Band gap of a local-pseudopotential model of compressed GaAs in the zincblende structure

The lattice is face-centred cubic (F4̄3m), with a = 5.47 Å. In conventional axes, a primitive cell has Ga at (0, 0, 0), and As at (1/4, 1/4, 1/4). Reciprocal vectors G = (h, j, l) have integer entries that are all even or all odd, and a position τ has phase G·τ = 2π(hτ₁ + jτ₂ + lτ₃).

In eV, an electron has H = 5.03 |k + G|² + V, where |G|² = h² + j² + l², with no spin–orbit coupling and no cutoff on G. V(G) is the mean of w exp(−iG·τ) over the two atoms' positions τ. The model's form factors w vanish except at these G and their images under symmetry:

G | G² | w of Ga | w of As
(1, 1, 1) | 3 | −2.24 | −4.23
(2, 0, 0) | 4 | −1.51 | −2.93
(2, 2, 0) | 8 | 0.61 | 0.05
(3, 1, 1) | 11 | 1 | 0.76

The lowest four bands Eₙ(k) are filled. Bound the gap Δ = min E₅(k) − max E₄(k) over the whole zone.

Bounds on V, |k| and the bands are rounded outwards (lower ones down, upper ones up), and scaled squared distances up. Unless stated otherwise, percentages and bounds on Δ come from the printed numbers.

Each species' structure factor gives the Fourier coefficients:

G | count | Σ exp(−iG·τ), Ga | Σ exp(−iG·τ), As | V(G)
(1, 1, 1) | 8 | 1 | i | −1.12 − 2.115i
(2, 0, 0) | 6 | 1 | −1 | 0.71
(2, 2, 0) | 12 | 1 | 1 | 0.33
(3, 1, 1) | 24 | 1 | −i | 0.5 − 0.38i

With their counts, the sizes add up to about 42.4, and subdividing the cell proves V ≥ −17.7. Symmetry and time reversal leave 1/48 of the zone, a polyhedron with corners Γ = (0, 0, 0), L = (1/2, 1/2, 1/2), X = (1, 0, 0), U = (1, 1/4, 1/4), K = (3/4, 3/4, 0) and W = (1, 1/2, 0). There |k| ≤ 1.119, so beyond a cutoff H ≥ d(G) = 5.03(|G| − 1.119)² − 17.7. Once every d exceeds 16, the Ritz matrix minus Σ V|G⟩⟨G|V/(d − 16) over omitted waves (Schur) is a lower matrix, whose levels below 16 eV are lower bounds. Where a coarse search puts the edges, the two matrices give:

waves | next G² | least d | E₄ at Γ | E₅ at X
27 | 11 | 7 | ≤ 9.84, no lower bound | ≤ 11.75, no lower bound
59 | 16 | 24 | [9.30, 9.56] | [11.00, 11.31]
137 | 27 | 66 | [9.479, 9.495] | [11.220, 11.240]
283 | 43 | 131 | [9.488129, 9.488188] | [11.22889, 11.22903]

With 283 waves, the main points of the zone have these levels.

k | levels for V = 0 | lower bands, roughly | E₄ | E₅
Γ | 0, 15.09 (×8) | −3.3, 9.5, 9.5 | [9.48, 9.49] | [11.68, 11.69]
L | 3.77 (×2), 13.83 (×6) | −1.7, 3.1, 8.5 | [8.47, 8.48] | [11.48, 11.49]
X | 5.03 (×2), 10.06 (×4) | −0.9, 3.0, 7.0 | [6.97, 6.98] | [11.22, 11.23]
W | 6.29 (×4), 16.35 (×4) | −0.9, 3.2, 6.0 | [6.29, 6.30] | [14.58, 14.59]
U | 5.66 (×3), 10.69 (×2) | −1.0, 3.2, 5.7 | [7.38, 7.39] | [11.87, 11.88]

In between, H(k) − 5.03|k|² is affine in k. So on a tetrahedron, the top Ritz value in the centre's four valence states is convex, and its corner values bound E₄ from above. For E₅, add to the lower matrix a large multiple of the projector on the centre's four lowest states. That has rank four, so the least eigenvalue μ is still at most E₅. For any point c, μ − 5.03|k − c|² is concave in k, so its least value at the corners bounds the whole cell. With rounded entries, twelve tetrahedra give E₅ ≥ 10.36:

corners (worst 6 cells) | μ there | c | 5.03 × squared distance to c | least difference
(1/2, 1/4, 0), L, U, W | 13.03, 10.51, 11.34, 14.05 | (0.64, 0.43, 0.43) | 1.20, 0.15, 0.98, 1.61 | 10.36
(1/2, 1/4, 0), L, K, W | 13.05, 10.51, 11.41, 14.04 | (0.57, 0.57, 0.37) | 1.23, 0.14, 1.02, 1.65 | 10.37
(1/2, 1/4, 0), X, U, W | 13.06, 10.44, 11.39, 14.37 | X | 1.58, 0, 0.63, 1.26 | 10.44
(1/2, 1/8, 1/8), L, U, (1/2, 1/4, 0) | 12.42, 10.63, 11.44, 12.88 | (0.64, 0.43, 0.43) | 1.04, 0.15, 0.98, 1.20 | 10.46
(3/8, 3/8, 0), L, K, (1/2, 1/4, 0) | 13.34, 10.65, 11.78, 13.08 | (0.55, 0.55, 0.4) | 1.12, 0.08, 1.21, 1.28 | 10.57
(1/2, 1/8, 1/8), X, U, (1/2, 1/4, 0) | 12.39, 10.58, 11.65, 12.91 | X | 1.42, 0, 0.63, 1.58 | 10.58

Conversely, E₄ ≥ 9.488129 at Γ and E₅ ≤ 11.22879 at (61/64, 0, 0), found by the bisection below, so Δ ≤ 1.740661. The slack is the distance to that, as a share of its size. Now bisect the worst cell repeatedly, each half keeping its parent's bound if that is better. Here the corner values and distances aren't rounded.

tetrahedra | max E₄ ≤ | min E₅ ≥ | Δ ≥ | slack | time
3 + 3 | 13.64 | 9.44 | −4.20 | 341% | 0.4 s
12 + 12 | 10.98 | 10.36 | −0.62 | 136% | 2.1 s
50 + 50 | 9.66 | 10.97 | 1.31 | 25% | 9.6 s
200 + 200 | 9.4909 | 11.2258 | 1.7349 | 0.33% | 41 s
600 + 600 | 9.48819 | 11.22858 | 1.74039 | 0.016% | 140 s

So 1.74039 ≤ Δ ≤ 1.740661 eV in this model. Before rounding, the cutoff's uncertainty in the two levels behind the upper bound makes up 83% of this interval. Discarding the cells whose bounds rule them out puts the maximum within 0.07 of Γ and the minimum within 0.12 of (61/64, 0, 0), up to symmetry, so the gap is indirect. The direct gap at Γ is at least 11.6883 − 9.488188 = 2.200112.

Measured from E₄ at Γ, band 5 at three of these points depends on the form factors as follows.

w set to 0 at | Γ | L | X
no shell | [2.19, 2.21] | [1.99, 2.01] | [1.73, 1.75]
G² = 3 | [0.00, 0.01] | [−0.35, −0.34] | [−4.32, −4.31]
G² = 4 | [2.24, 2.25] | [1.29, 1.30] | [0.71, 0.72]
G² = 8 | [1.11, 1.12] | [1.47, 1.48] | [1.63, 1.64]
G² = 11 | [0.00, 0.01] | [0.03, 0.04] | [0.35, 0.36]